Delsarte–Yudin bounds for 75 particles on the sphere S² with the harmonic contact repulsion max(0, 1 − r/1.1)²

N = 75 classical particles lie on the unit sphere in ℝ³, and r is the chord between two. The energy E sums max(0, 1 − r/1.1)² over all 2775 pairs, and E₀ is its minimum. Particles may coincide.

Bounds are rounded outwards (lower ones down, upper ones up). Gaps and the slack on the trial come from the printed bounds.

Write max(0, 1 − r/1.1)² as f(t), with t = x·y = 1 − r²/2. The zonal polynomials of S² are P₁ = t, P₂ = (3t² − 1)/2, P₃ = (5t³ − 3t)/2, P₄ = (35t⁴ − 30t² + 3)/8, P₅ = (63t⁵ − 70t³ + 15t)/8, … By the addition theorem, each structure factor S_k = 1 + (2/75) Σ_pairs P_k(t) is a sum of squares. For h = Σ c_k P_k,
E = 2812.5 c₀ − 37.5 h(1) + Σ_pairs (f − h) + 37.5 Σ_(k≥1) c_k S_k,
so E₀ ≥ 2812.5 c₀ − 37.5 h(1) if h ≤ f and c₁, c₂, … ≥ 0. Numerically f = 0.0504 + 0.133 P₁ + 0.170 P₂ + 0.159 P₃ + 0.118 P₄ + 0.0720 P₅ + 0.0403 P₆ + 0.0267 P₇ + 0.0239 P₈ + … No coefficient with 1 ≤ k ≤ 20 is below −10⁻⁵.

Linear programs find h, and interval arithmetic proves h ≤ f. The dual optimum (uncertified) gives a particle w partners at each contact point t, and its first negative S_k shows the least degree worth trying next. Up to degree 2 nothing beats h = 0 noticeably.
degree | t (w) with w ≥ 0.01 | f(t) | lower bound | next S_k ≤ −0.002 (k ≤ 30) | seconds
3 | −0.583 (37), 0.555 (37) | 0, 0.02 | 28.2 | S₄ = −27 | 0.04
4 | −1 (8.2), −0.3 (37.9), 0.666 (27.9) | 0, 0, 0.066 | 68.9 | S₅ = −29 | 0.05
5 | −0.778 (20.5), −0.016 (32.8), 0.748 (20.7) | 0, 0, 0.126 | 97.6 | S₆ = −22 | 0.04
7 | −0.977 (4.1), −0.688 (17), −0.136 (23), 0.454 (19.9), 0.863 (10.1) | 0, 0, 0, 0.003, 0.275 | 106.50 | S₉ = −17 | 0.04
9 | −0.908 (8.7), −0.549 (17.6), −0.022 (20.9), 0.506 (17.6), 0.872 (9.2) | 0, 0, 0, 0.009, 0.292 | 107.19 | S₁₀ = −15 | 0.05
12 | −0.944 (5.3), …, 0.067 (15.9), 0.464 (13.3), 0.752 (8.1), 0.915 (4.7) | 0, …, 0, 0.003, 0.129, 0.391 | 109.955 | S₁₄ = −9.0 | 0.05
30 | −0.973 (2.6), …, 0.607 (2.7), 0.736 (6.5), 0.815 (1), 0.913 (4.9) | 0, …, 0.038, 0.115, 0.2, 0.385 | 110.321 | – | 0.1

The best of 300 descents has, numerically, the point group C1, 75 inequivalent sites and the Delaunay coordinations 5 (×27), 6 (×33), 7 (×15), with t from −0.998 to 0.938. Its S_k start 1.4×10⁻⁵, 0.00018, 7.7×10⁻⁵, 0.00021, 0.00014, 0.0028, 0.012, 0.011. Its verified energy gives 110.321 ≤ E₀ ≤ 110.590. Random positions average 139.91, so the correlation energy (the amount that the upper bound saves) is 29.32. Relative to the correlation energy, the gap is 281% at degree 3, 142% at 4, 44% at 5, 14% at 7, 12% at 9, 2.2% at 12 and 0.92% at 30.

A short certificate is exactly
h = 0.04707 + 0.1257 P₁ + 0.1603 P₂ + 0.1468 P₃ + 0.1013 P₄ + 0.0534 P₅ + 0.0208 P₆ + 0.0086 P₇ + 0.0055 P₈ + 0.0044 P₉,
with h ≤ f proved on 27 subintervals. It has h(1) = 0.67387 against f(1) = 1, so E₀ ≥ 107.11. Its slack on the trial is 3.48. From unrounded values, the S_k supply 0.3% of that. The table shares out the rest, assigning the trial's pairs to the nearest local minimum of f − h.
t | P₁, P₂, P₃, P₄, P₅, P₆, P₇, P₈, P₉ | f | h | pairs | share of slack
−0.909 | −0.909, 0.739, −0.514, 0.263, −0.02, −0.187, 0.332, −0.403, 0.396 | 0 | −0.00001 | 392 | 8.3%
−0.551 | −0.551, −0.045, 0.408, −0.36, 0.031, 0.269, −0.302, 0.076, 0.189 | 0 | −3×10⁻⁶ | 598 | 7.5%
−0.022 | −0.022, −0.499, 0.033, 0.373, −0.041, −0.309, 0.048, 0.269, −0.054 | 0 | −0.00006 | 806 | 25.7%
0.507 | 0.507, −0.114, −0.435, −0.3, 0.074, 0.319, 0.237, −0.054, −0.262 | 0.00947 | 0.00944 | 573 | 23.8%
0.872 | 0.872, 0.641, 0.35, 0.053, −0.196, −0.358, −0.412, −0.36, −0.227 | 0.29163 | 0.29162 | 406 | 34.4%

The same h gives E₀ ≥ 0.023535N² − 0.336935N for every N.
N | lower | upper
73 | 100.82 | 104.04
74 | 103.94 | 107.29
75 | 107.11 | 110.590
76 | 110.33 | 113.95
77 | 113.59 | 117.34